Sharing the kinetic energy among the terms of the potential −0.25/√r + 0.5 ln r + r²

In the continuum in three dimensions, H = −∇² + V(r) (ħ = 1, mass ½), with V(r) = −0.25/√r + 0.5 ln r + r². Bound the lowest level E for ℓ = 0, ℓ = 4 and ℓ = 6 by splitting H into three one-term problems. Errors, in brackets, are relative to the kinetic energy.

Bounds are rounded outwards (lower ones down, upper ones up), and the scaled levels ε are rounded down. Errors come from the printed numbers.

Give each term a share x of T = −∇². The lowest level of a sum is at least the sum of the lowest levels, which by scaling are 0.25^(4/3) ε/x^(1/3) for −0.25/√r, 0.5[ε − ½ ln(0.5/x)] for 0.5 ln r and √x ε for r². Each ε is the level for coefficients of unit size. It depends on λ, where the centrifugal term is (λ² − ¼)/r². For r², ε = 2 + 2λ. Validated node counts bound ε from below in the other cases. The best shares make ⟨T⟩ equal in the pieces' own ground states. Next, λ²/r² can have its own shares y, so that a piece's kinetic part is proportional to x(−d²/dr² − 1/(4r²)) + yλ²/r², and its own λ is λ√(y/x). The best y make the pieces agree on ⟨1/r²⟩ too. Moments are uncertified, as is a piece's slack, which is its energy in the true state minus its lowest level. Errors are measured from the middle of the true level's interval.

For ℓ = 0, λ = 0.5, and the true level has 2.7343375 < E < 2.7343376, ⟨T⟩ ≈ 1.67 and ⟨1/r²⟩ ≈ 2.32. With ε = −0.438042, 1.04433 and 3, equal shares give −0.099 + 0.421 + 1.732, or E ≥ 2.05 (41%), and ⟨T⟩ ≈ 0.0995, 0.750 and 2.60. Shares 0.0403, 0.15 and 0.8097 give −0.2012 + 0.2212 + 2.6995, or E ≥ 2.719 (0.92%), with ⟨T⟩ ≈ 1.66, 1.67 and 1.67, and ⟨1/r²⟩ ≈ 2.95, 2.71 and 2.22. With both kinds of share:
term | x | y | own λ | ε | level | ⟨1/r²⟩ | share of slack
−0.25/√r | 0.028 | 0.0619 | 0.74342 | −0.38448 | −0.19941 | 2.33 | 27%
0.5 ln r | 0.12 | 0.202 | 0.64872 | 1.15857 | 0.22251 | 2.33 | 59%
r² | 0.852 | 0.7361 | 0.46475 | 2.92949 | 2.70403 | 2.33 | 14%
This sums to E ≥ 2.7271 (0.43%), so y removes 53% of the error. The radial function exp(−½(r/b)²) has ⟨H⟩ ≈ 1.5/b² − 0.255691/√b + 0.00912249 + 0.5 ln b + 1.5b². At b = 0.949 that is 1.66555 − 0.26247 − 0.01705 + 1.35090, so E ≤ 2.7370 (0.16%). The radial function exp(−½(r/b)^1.9) has ⟨H⟩ ≈ 1.3713882/b² − 0.25108947/√b + 0.028373 + 0.5 ln b + 1.6428218b². At b = 0.907 that is 1.6670393 − 0.2636482 − 0.0204334 + 1.3514657, so E ≤ 2.734424 (0.0052%).

For ℓ = 4, λ = 4.5, and the true level has 11.230531 < E < 11.230532, ⟨T⟩ ≈ 5.65 and ⟨1/r²⟩ ≈ 0.229. With ε = −0.159171, 2.49711 and 11, equal shares give −0.036 + 1.147 + 6.351, or E ≥ 7.46 (67%), and ⟨T⟩ ≈ 0.0362, 0.750 and 9.53. Shares 0.00754, 0.0443 and 0.94816 give −0.127838 + 0.642649 + 10.711086, or E ≥ 11.2258 (0.084%), with ⟨T⟩ ≈ 5.65, 5.64 and 5.65, and ⟨1/r²⟩ ≈ 0.245, 0.241 and 0.228. With both kinds of share:
term | x | y | own λ | ε | level | ⟨1/r²⟩
−0.25/√r | 0.0033 | 0.00842 | 7.1881 | −0.120113 | −0.1270590 | 0.229
0.5 ln r | 0.025 | 0.0485 | 6.2678 | 2.78917 | 0.6456519 | 0.229
r² | 0.9717 | 0.94308 | 4.4332 | 10.8664 | 10.7115369 | 0.229
This sums to E ≥ 11.23012 (0.0073%), so y removes 91% of the error. The radial function r⁴ exp(−½(r/b)²) has ⟨H⟩ ≈ 5.5/b² − 0.168178/√b + 0.4027733 + 0.5 ln b + 5.5b². At b = 0.987 that is 5.645838 − 0.169282 + 0.396231 + 5.357930, so E ≤ 11.23072 (0.0033%).

For ℓ = 6, λ = 6.5, and the true level has 15.329455 < E < 15.329456, ⟨T⟩ ≈ 7.65 and ⟨1/r²⟩ ≈ 0.157. With ε = −0.127737, 2.82191 and 15, equal shares give −0.029 + 1.310 + 8.660, or E ≥ 9.94 (70%), and ⟨T⟩ ≈ 0.0290, 0.750 and 13.0. Shares 0.0051, 0.0327 and 0.9622 give −0.11687 + 0.72915 + 14.71377, or E ≥ 15.3260 (0.045%), with ⟨T⟩ ≈ 7.64, 7.65 and 7.65, and ⟨1/r²⟩ ≈ 0.165, 0.163 and 0.157. With both kinds of share:
term | x | y | own λ | ε | level | ⟨1/r²⟩
−0.25/√r | 0.0021 | 0.00552 | 10.538 | −0.0946569 | −0.116412 | 0.157
0.5 ln r | 0.018 | 0.0349 | 9.0509 | 3.1248 | 0.731341 | 0.157
r² | 0.9799 | 0.95958 | 6.4323 | 14.8645 | 14.714353 | 0.157
This sums to E ≥ 15.32928 (0.0023%), so y removes 95% of the error. The radial function r⁶ exp(−½(r/b)²) has ⟨H⟩ ≈ 7.5/b² − 0.154359/√b + 0.486689 + 0.5 ln b + 7.5b². At b = 0.99 that is 7.652280 − 0.155137 + 0.481664 + 7.350750, so E ≤ 15.32956 (0.0014%).